Barta bounds for the 2sσ level of NHe⁸⁺ at R = 1.2

An electron in ℝ³ has H = −½Δ − 7/r_A − 2/r_B in atomic units, with A and B fixed 1.2 apart. With ξ = (r_A+r_B)/1.2 and η = (r_B−r_A)/1.2, 2sσ is f(ξ)g(η), where f has one node and g has no node. We enclose its energy E without any integral.

Bounds are rounded outwards (lower ones down, upper ones up). Gaps come from the printed bounds.

For E = −(25/18)p², 2r_Ar_B(H−E) acts on fg as the sum of
X = −(ξ²−1)∂² − 2ξ∂ + p²(ξ²−1) − 10.8ξ and Y = −(1−η²)∂² + 2η∂ + p²(1−η²) − 6η.
X's second eigenvalue α and Y's lowest β grow with p and cancel at 2sσ, so α + β ≥ 0 at some p proves E ≥ −(25/18)p². Barta's inequality, applied between the nodes, keeps them within the ranges of Xf/f and Yg/g for trial functions with the right numbers of nodes. These ratios have poles unless Xf and Yg vanish at the nodes.

From below, take p = 2.305, t = (ξ−1)/(ξ+1) in [0,1), and f = (ξ+1)^(1.35) e^(−2.305ξ)h(t). Then Xf/f has the term (4.61×2.35 − 10.8)ξ ≥ 0.0335, and the rest is −7.5735 − 1.8225t − [t(1−t)²h″ + (1 − 8.52t − 1.7t²)h′]/h. Put h = (t−0.115)exp(∫v dt) with v ≈ 0.0127, which makes Xf vanish at 0.115. That makes the rest
1.1095 + 0.0331t − 0.0035t² − 0.0002t³,
which runs from 1.1095 at t = 0 to 1.1389 at 1. Adding the ξ term's 0.0335, α ≥ 1.142.
Put g = exp(∫v dη) with v = 2.52 − 0.07η. Then Yg/g = 5.3130 − 6η − 5.3130η² − (1−η²)(6.2804 − 0.3528η + 0.0049η²) + 2η(2.52 − 0.07η)
= −0.9674 − 0.6072η + 0.8225η² − 0.3528η³ + 0.0049η⁴,
whose turning and end values are 0.8200 at η = −1, −1.1112 at 0.59, −1.1000 at 0.997 and −1.1000 at 1. So β ≥ −1.112, α + β ≥ 0.03, and E ≥ −(25/18)(2.305)² ≥ −7.380. Here and below, coefficients are shown rounded, but each step and value uses the exact ones.

From above, take p = 2.28, and f = (ξ+1)^(1.368) e^(−2.28ξ)h(t). Then Xf/f has the term (4.56×2.368 − 10.8)ξ ≤ −0.00192, and the rest is −7.6061 − 1.8714t − [t(1−t)²h″ + (1 − 8.384t − 1.736t²)h′]/h. Put h = (t−0.1167)exp(∫v dt) with v ≈ 0.0113, which makes Xf vanish at 0.1167. That makes the rest
0.9516 + 0.0016t − 0.0027t² − 0.0001t³,
whose turning and end values are 0.9516 at t = 0, 0.9518 at 0.28 and 0.9503 at 1. Adding the ξ term's −0.00192, α ≤ 0.950.
Put g = exp(∫v dη) with v = 2.965 − 0.53η. Then Yg/g = 5.1984 − 6η − 5.1984η² − (1−η²)(8.2612 − 3.1429η + 0.2809η²) + 2η(2.965 − 0.53η)
= −3.0628 + 3.0729η + 1.7219η² − 3.1429η³ + 0.2809η⁴,
whose turning and end values are −0.9900 at η = −1, −3.8087 at −0.41, −0.9895 at 0.84 and −1.1300 at 1. So β ≤ −0.989, α + β ≤ −0.039, and E ≤ −(25/18)(2.28)² ≤ −7.22.

At p = 2.305, α's floor 1.142 becomes −3.82 with the node 0.115 at 0.105 and −0.02 with the node 0.115 at 0.125. At p = 2.305, β's floor −1.112 becomes −6.14 without the coefficient 2.52 and −1.26 without the coefficient −0.07. Without (ξ+1)^(1.35), Xf/f would fall like −6.19ξ and give no bound.

Tuning p, the nodes and the polynomials in the two exponents, of the listed degrees in t and η, gives these bounds on E. It starts from a fit to the finite-difference results below. The slack is how far the floors lie under α and β at the true p.
degrees | lower | upper | gap/(−E) | slack under α, β | time
1, 0 | −11.7 | −3.5 | 112% | 0.0004, 5 | 0.1 s
1, 1 | −7.36 | −6.56 | 11% | 0.0004, 0.03 | 0.1 s
2, 2 | −7.340 | −7.245 | 1.3% | 7×10⁻⁶, 0.006 | 0.1 s
2, 3 | −7.337 | −7.320 | 0.23% | 7×10⁻⁶, 0.001 | 0.1 s
3, 4 | −7.3362 | −7.3332 | 0.041% | <10⁻⁶, 0.0004 | 0.2 s
4, 6 | −7.33587 | −7.33566 | 0.0029% | <10⁻⁶, 7×10⁻⁵ | 0.3 s
5, 8 | −7.335839 | −7.335808 | 0.00042% | <10⁻⁶, 2×10⁻⁵ | 0.3 s

Finite differences, uncertified, give E ≈ −7.33583 and α = −β ≈ 1.110, with f vanishing at t ≈ 0.115. At degree 2, the best Yg/g touches its floor at 0.64 (weight 0.55) and 1.00 (weight 0.45), the weights being the Lagrange multipliers of the search for the highest floor. As a distribution these have ⟨η⟩ = 0.80 and ⟨η²⟩ = 0.68, against the true 0.80 and 0.68.